Bounds on the magnetization of the t–J model on a chain with triangles, four-rings, pentagons and four sites per cell at n = 5/8

Spin-½ electrons move on an infinite one-dimensional lattice with sites A, B, C and D in each cell, and the operators c are projected so that no site is doubly occupied. Each cell's bonds, with the far end's cell offset in brackets, are of five types:
  α: A–C
  β: B–C, C–D
  γ: B–D
  δ: A–C(1), C–A(1)
  ζ: B–D(1)
Coordination numbers are 3 for A, B and D, and 5 for C.

  H = Σ_bonds [−t T_ij + J(S_i·S_j − (1/4) n_i n_j)],

with T_ij = Σ_σ (c†_iσ c_jσ + h.c.), n_i = n_i↑ + n_i↓ and S_i the spin at i. Here t = 1 and J = 1. There are n = 5/8 electrons per site, or 5/2 per cell. Let m be twice the total Sᶻ per site, and e(m) the lowest energy per site at that m. How large can m be in a ground state, with and without a field term −b m?

Bounds are rounded outwards (lower ones down, upper ones up), and the lines' intercepts down. Percentages come from the printed numbers, and the percentage of saturation is rounded up.

Lower bounds come from Anderson's argument. In a symmetry-averaged state equivalent terms have equal means, so one cell of H − μ Σ n_i − 2bSᶻ has the same mean as any cluster operator h with the same total coefficient for each type of term. That mean is at least the lowest level of h over all particle numbers, or the sum of these if several clusters share h. The equivalent sites are B ~ D. The coefficients are optimized on the sites A0 B0 C0 D0 D1 (I) and A0 B0 C0 D0 A1 (II), and then on A0 B0 C0 D0 A1 B1 C1 D1 A2, there with T_ij and S_i·S_j allowed on further pairs, in 5 s a point. Sites are named by position, so B1 is site B of cell 1. Upper bounds are from matrix-product states of bond dimension up to 56. The gap between the two is given relative to the energy 0.928 that the lowest trial state gains over uncorrelated sites, filled at random. These have energy −0.171.

At m = 1/8, with sites numbered from 1 as listed, the coefficients on five sites, at μ = −0.02 and b = 0.34, round to
  h on I = −0.04 T_13 − 0.39 T_23 − 0.14 T_34 − 0.89 T_24 − T_25 + 0.05 S_1·S_3 + 0.28 S_2·S_3 − 0.06 S_3·S_4 + 0.86 S_2·S_4 + S_2·S_5 − 0.04 n_1 n_3 − 0.06 n_2 n_3 − 0.04 n_3 n_4 − 0.33 n_2 n_4 − 0.25 n_2 n_5 + 0.03 n_1 + 0.19 n_2 + 0.07 n_4 + 0.01 n_5 − 0.08 n_3 + 0.02 Sᶻ_1 − 0.68 Sᶻ_2 − 0.47 Sᶻ_4 − 0.35 Sᶻ_5 − 0.05 Sᶻ_3.
  h on II = −0.96 T_13 − 1.47(T_23 + T_34)/2 − 0.11 T_24 − 2 T_35 + 0.95 S_1·S_3 + 1.78(S_2·S_3 + S_3·S_4)/2 + 0.14 S_2·S_4 + 2 S_3·S_5 − 0.21 n_1 n_3 − 0.4(n_2 n_3 + n_3 n_4)/2 + 0.08 n_2 n_4 − 0.5 n_3 n_5 + 0.07 n_1 − 0.08 n_5 − 0.23(n_2 + n_4)/2 + 0.1 n_3 − 0.2 Sᶻ_1 − 0.5 Sᶻ_5 + 0.14(Sᶻ_2 + Sᶻ_4)/2 − 0.63 Sᶻ_3.
With 0, 1, 2, … electrons the lowest levels are about 0.00, −1.58, −1.984, −1.989, −1.993, −1.71 on I; 0.00, −2.69, −3.625, −3.657, −3.655, −3.10 on II. The proved minima give e ≥ [−1.9934 − 3.6573 − 0.02 × 2.5 + 0.34 × 0.5]/4 ≥ −1.383. A separate certificate, not shown, has less rounded coefficients, and its own minima over all particle numbers give −1.381.

At m = 1/2, the coefficients on five sites, at μ = −0.5 and b = 0.93, round to
  h on I = −0.42 T_23 − 0.01 T_34 − 0.84 T_24 − T_25 + 0.6 S_2·S_3 + 0.3 S_3·S_4 + 1.26 S_2·S_4 + S_2·S_5 − 0.09 n_2 n_3 − 0.07 n_3 n_4 − 0.36 n_2 n_4 − 0.25 n_2 n_5 + 0.14 n_2 + 0.48 n_4 + 0.3 n_5 + 0.17 n_3 − 1.35 Sᶻ_2 − 0.95 Sᶻ_4 − 0.52 Sᶻ_5 − 0.43 Sᶻ_3.
  h on II = −T_13 − 1.57(T_23 + T_34)/2 − 0.16 T_24 − 2 T_35 + S_1·S_3 + 1.1(S_2·S_3 + S_3·S_4)/2 − 0.26 S_2·S_4 + 2 S_3·S_5 − 0.25 n_1 n_3 − 0.34(n_2 n_3 + n_3 n_4)/2 + 0.11 n_2 n_4 − 0.5 n_3 n_5 + 0.48 n_1 + 0.02 n_5 + 0.08(n_2 + n_4)/2 + 0.33 n_3 − 0.83 Sᶻ_1 − 1.03 Sᶻ_5 − 0.9(Sᶻ_2 + Sᶻ_4)/2 − 1.43 Sᶻ_3.
The levels are about 0.00, −1.659, −1.662, −1.662, −1.660, −1.34 on I; 0.00, −2.88, −3.300, −3.302, −3.300, −2.71 on II. The proved minima give e ≥ [−1.6623 − 3.3017 − 0.5 × 2.5 + 0.93 × 2]/4 ≥ −1.089. A separate certificate with less rounded coefficients gives −1.087.

The table's other lower bounds, including all those on 9 sites, come from separate certificates that are not shown. Unless stated otherwise, what follows uses the better lower bound in each row. Full polarization is m = 5/8. Each certificate holds at every m, as a line of slope b below e(m).
m | lower bound, 5 sites | lower bound, 9 sites | upper bound | gap | the better bound's line
0 | −1.407 | −1.181 | −1.099 | 8.8% | −1.181
1/8 | −1.381 | −1.171 | −1.090 | 8.7% | −1.193 + 0.176m
1/4 | −1.311 | −1.135 | −1.050 | 9.2% | −1.244 + 0.433m
3/8 | −1.202 | −1.060 | −0.979 | 8.7% | −1.357 + 0.791m
1/2 | −1.087 | −0.939 | −0.873 | 7.1% | −1.477 + 1.076m
5/8 | −0.966 | −0.796 | −0.743 | 5.7% | –
At full polarization any large enough b will do, so no line is listed.

Without a field, no line may lie above a trial energy at the ground state's m. Here the state with m = 0 reaches −1.099, so m ≤ (−1.099 + 1.357)/0.791 ≤ 0.33. That is 53% of saturation at most. By convexity and spin reversal e(0) is the minimum, so full polarization costs at least −0.796 + 1.099 = 0.303 and at most −0.743 + 1.181 = 0.438 per site. To beat the state with m = 3/8, saturation needs b ≥ (−0.796 + 0.979)/0.25 ≥ 0.732.

In a field, m minimizes e − bm. A line a + sm and a trial value Φ of e − bm then require a + (s − b)m ≤ Φ.
  At b = 0.2 the state with m = 1/8 reaches −1.115, so m ≤ (−1.115 + 1.357)/(0.791 − 0.2) ≤ 0.41.
  At b = 0.4 the state with m = 1/4 reaches −1.150, so m ≤ (−1.150 + 1.477)/(1.076 − 0.4) ≤ 0.49.
  At b = 0.6 the state with m = 3/8 reaches −1.204, so m ≥ (−1.204 + 1.181)/(0 − 0.6) ≥ 0.03 and m ≤ (−1.204 + 1.477)/(1.076 − 0.6) ≤ 0.58.
  At b = 0.9 the state with m = 1/2 reaches −1.323, so m ≥ (−1.323 + 1.193)/(0.176 − 0.9) ≥ 0.17.

Convexity also brackets the field that holds a given m between chords (lower limits under 0.01 are left out):
  m = 1/8: b ≤ (−0.979 + 1.171)/0.25 ≤ 0.77
  m = 1/4: b ≤ (−0.743 + 1.135)/0.375 ≤ 1.05
  m = 3/8: b ≥ (−1.060 + 1.090)/0.25 ≥ 0.12 and b ≤ (−0.743 + 1.060)/0.25 ≤ 1.27
  m = 1/2: b ≥ (−0.939 + 1.050)/0.25 ≥ 0.44 and b ≤ (−0.743 + 0.939)/0.125 ≤ 1.57